Testing seven moments of two boson modes

The a are boson annihilation operators. Does any state have these means?
  (a) ⟨a₁²a₂⟩ = 0.1, ⟨a₁†a₁⟩ = 1.74, ⟨a₂†a₂⟩ = 0.88, ⟨a₂†a₂²⟩ = −1.06, ⟨a₁†²a₁²⟩ = 0.84, ⟨a₂†²a₂²⟩ = 0.46, ⟨a₂†a₁²a₂⟩ = 0.9
  (b) ⟨a₁²a₂⟩ = 0.3, ⟨a₁†a₁⟩ = 0.7, ⟨a₂†a₂⟩ = 0.15, ⟨a₂†a₂²⟩ = −0.2, ⟨a₁†²a₁²⟩ = 0.8, ⟨a₂†²a₂²⟩ = 0.2, ⟨a₂†a₁²a₂⟩ = 0.5
  (c) ⟨a₁²a₂⟩ = −0.5, ⟨a₁†a₁⟩ = 0.4, ⟨a₂†a₂⟩ = 0.68, ⟨a₂†a₂²⟩ = 0.84, ⟨a₁†²a₁²⟩ = 0, ⟨a₂†²a₂²⟩ = 0.36, ⟨a₂†a₁²a₂⟩ = 0
  (d) ⟨a₁²a₂⟩ = 0.4, ⟨a₁†a₁⟩ = 1.6, ⟨a₂†a₂⟩ = 0.3, ⟨a₂†a₂²⟩ = −0.3, ⟨a₁†²a₁²⟩ = 1.2, ⟨a₂†²a₂²⟩ = 0, ⟨a₂†a₁²a₂⟩ = 0.2

(a) For A = x₁·a₂ + x₂·a₁†² + x₃·a₂†a₂ with real x, every state has ⟨A†A⟩ = xᵀMx ≥ 0. Here Mᵢⱼ is the real part of ⟨Oᵢ†Oⱼ⟩, for the operators O in A. The given means are real, so the adjoint of each operator has the same mean:
  M₁₁ = ⟨a₂†a₂⟩; M₁₂ = ⟨a₁²a₂⟩; M₁₃ = ⟨a₂†a₂²⟩
  M₂₂ = 2 + 4⟨a₁†a₁⟩ + ⟨a₁†²a₁²⟩; M₂₃ = ⟨a₂†a₁²a₂⟩
  M₃₃ = ⟨a₂†a₂⟩ + ⟨a₂†²a₂²⟩
With the given numbers, M = [[0.88, 0.1, −1.06], [0.1, 9.8, 0.9], [−1.06, 0.9, 1.34]]. No principal 2 × 2 minor is negative. Completing squares,
  50xᵀMx = (1/44)(44x₁ + 5x₂ − 53x₃)² + (1/6116)(2245x₂ + 139x₃)² − (46515/139)x₂².

The squared forms are independent, so a negative coefficient makes xᵀMx negative for some x, and no state has these means. For example, A = 7a₂ − a₁†² + 6a₂†a₂ demands 2 + 4⟨a₁†a₁⟩ + 85⟨a₂†a₂⟩ − 14⟨a₁²a₂⟩ + 84⟨a₂†a₂²⟩ − 12⟨a₂†a₁²a₂⟩ + ⟨a₁†²a₁²⟩ + 36⟨a₂†²a₂²⟩ ≥ 0, but 2 + 4·1.74 + 85·0.88 − 14·0.1 + 84·(−1.06) − 12·0.9 + 0.84 + 36·0.46 = −0.08.

(b) With the given numbers, M = [[0.15, 0.3, −0.2], [0.3, 5.6, 0.5], [−0.2, 0.5, 0.35]]. Completing squares,
  20xᵀMx = (1/3)(3x₁ + 6x₂ − 4x₃)² + (1/15)(54x₂ + 5x₃)² − (472/5)x₂².

No state has these means: A = 6a₂ − a₁†² + 4a₂†a₂ demands 2 + 4⟨a₁†a₁⟩ + 52⟨a₂†a₂⟩ − 12⟨a₁²a₂⟩ + 48⟨a₂†a₂²⟩ − 8⟨a₂†a₁²a₂⟩ + ⟨a₁†²a₁²⟩ + 16⟨a₂†²a₂²⟩ ≥ 0, but 2 + 4·0.7 + 52·0.15 − 12·0.3 + 48·(−0.2) − 8·0.5 + 0.8 + 16·0.2 = −0.6.

(c) With the given numbers, M = [[0.68, −0.5, 0.84], [−0.5, 3.6, 0], [0.84, 0, 1.04]]. Completing squares,
  50xᵀMx = (1/13)(21x₁ + 26x₃)² + (1/13)(x₁ − 325x₂)² − 7945x₂².

No state has these means: A = 4a₂ + a₁†² − 3a₂†a₂ demands 2 + 4⟨a₁†a₁⟩ + 25⟨a₂†a₂⟩ + 8⟨a₁²a₂⟩ − 24⟨a₂†a₂²⟩ − 6⟨a₂†a₁²a₂⟩ + ⟨a₁†²a₁²⟩ + 9⟨a₂†²a₂²⟩ ≥ 0, but 2 + 4·0.4 + 25·0.68 + 8·(−0.5) − 24·0.84 + 9·0.36 = −0.32.

(d) With the given numbers, M = [[0.3, 0.4, −0.3], [0.4, 9.6, 0.2], [−0.3, 0.2, 0.3]]. Completing squares,
  10xᵀMx = (1/3)(3x₁ + 4x₂ − 3x₃)² + (1/204)(136x₂ + 9x₃)² − (27/68)x₃².

No state has these means: A = 9a₂ − a₁†² + 9a₂†a₂ demands 2 + 4⟨a₁†a₁⟩ + 162⟨a₂†a₂⟩ − 18⟨a₁²a₂⟩ + 162⟨a₂†a₂²⟩ − 18⟨a₂†a₁²a₂⟩ + ⟨a₁†²a₁²⟩ + 81⟨a₂†²a₂²⟩ ≥ 0, but 2 + 4·1.6 + 162·0.3 − 18·0.4 + 162·(−0.3) − 18·0.2 + 1.2 = −1.2.